Barta's bound for the XY model on a 10-site fragment of the face-centred cubic lattice

For 10 spins 1/2, H = Σ (−SᵢˣSⱼˣ − SᵢʸSⱼʸ) over 17 bonds: 1–4, 2–3, 2–4, 2–5, 2–6, 2–7, 3–5, 3–7, 4–6, 4–7, 4–8, 5–7, 6–7, 6–8, 8–9, 8–10, 9–10. Bound the lowest energy E with total Sᶻ = 0, and the step from E to the lowest energy with Sᶻ = 1.

Bounds are rounded outwards (lower ones down, upper ones up) unless marked “about”, and the stars' minima are rounded down. Errors and the step's range come from the printed bounds.

Every exchange element is −1/2, though the graph has odd loops, so E ≥ min Hψ/ψ for any ψ > 0 on the 252 configurations with 5 spins down. If a counts antiparallel bonds, ψ = 1 has Hψ/ψ = −0.5a. As a is at most 13 and averages 17×2×5×5/(10×9) = 85/9, −6.5 ≤ E ≤ −4.722.

Take ψ = tᵃ with t = 1.14. Exchanging an antiparallel bond's spins adds −½t^(the change in a) to the diagonal energy. The worst configuration at each a:
a | configurations | down spins of the worst | Hψ/ψ
13 | 4 | {3,4,5,6,9} | −½(1 + 7t⁻² + 3t⁻³ + 2t⁻⁴) ≥ −4.798
12 | 4 | {1,2,3,7,8} | −½(1 + 2t⁻¹ + 7t⁻² + t⁻⁴ + t⁻⁵) ≥ −4.627
11 | 62 | {1,2,3,6,9} | −½(9 + 2t⁻¹) ≥ −5.378
10 | 74 | {1,2,3,4,9} | −½(3t + 7) ≥ −5.210
9 | 48 | {2,4,6,7,9} | −½(6t² + t + 1 + t⁻²) ≥ −5.354
8 | 30 | {1,2,3,5,9} | −½(t³ + 5t² + 2) ≥ −4.990
7 | 14 | {2,4,6,7,8} | −½(t⁴ + 6t²) ≥ −4.744
6 | 10 | {1,2,4,6,7} | −½(t⁵ + t⁴ + 4t²) ≥ −4.407
5 | 4 | {1,2,3,5,7} | −½(2t³ + 2t² + 1) ≥ −3.282
4 | 2 | {2,3,5,6,7} | −½(3t⁴ + t) ≥ −3.104
So E ≥ −5.378. Raising t worsens the row a = 9, and lowering it a = 11. Numerically, those values of a hold 14% and 44% of the true state's weight.

For comparison, a star of d bonds with Sᶻ = m has its lowest level at −Δ/4 − ½√((d+1)²/4 + (Δ² − 1)m²) if |m| ≤ (d − 1)/2, where Δ = 0 is the zz coupling. Its polarized states, at Δd/4, lie higher. H is half the sum of the stars of 1, 2, 3, 4 and 5 bonds around every site, with the minima −2/4, −½√(1.5² − 1×0.5²), −4/4, −½√(2.5² − 1×0.5²) and −6/4, so E ≥ ½(−0.5 − 2×0.708 − 2×1 − 2×1.225 − 3×1.5) = −5.433.

The eigenvector certifies −5.00905 ≤ E ≤ −5.00904. Barta's and Rayleigh's bounds, each optimized, with parameters counted after symmetry and errors relative to that upper end:
  tᵃ (1 parameter): −5.375 (7.3%) and −4.938 (1.4%)
  a factor per bond (11 parameters): −5.139 (2.6%) and −5.0035 (0.11%)
  + pairs at distance 2 (17 parameters): −5.047 (0.76%) and −5.00872 (0.0064%)
  + all pairs (17 parameters): −5.047 (0.76%) and −5.00872 (0.0064%)
Rayleigh's best t is about 1.192, and at its unrounded value Barta's bound is about −5.7.

With 4 spins down, such functions give [−4.907, −4.86343]. So by them alone the step lies between −4.907 + 5.00872 = 0.10172 and −4.86343 + 5.047 = 0.18357. That sector's eigenvector certifies [−4.86392, −4.86391], and the two eigenvectors narrow the difference to [0.14512, 0.14514].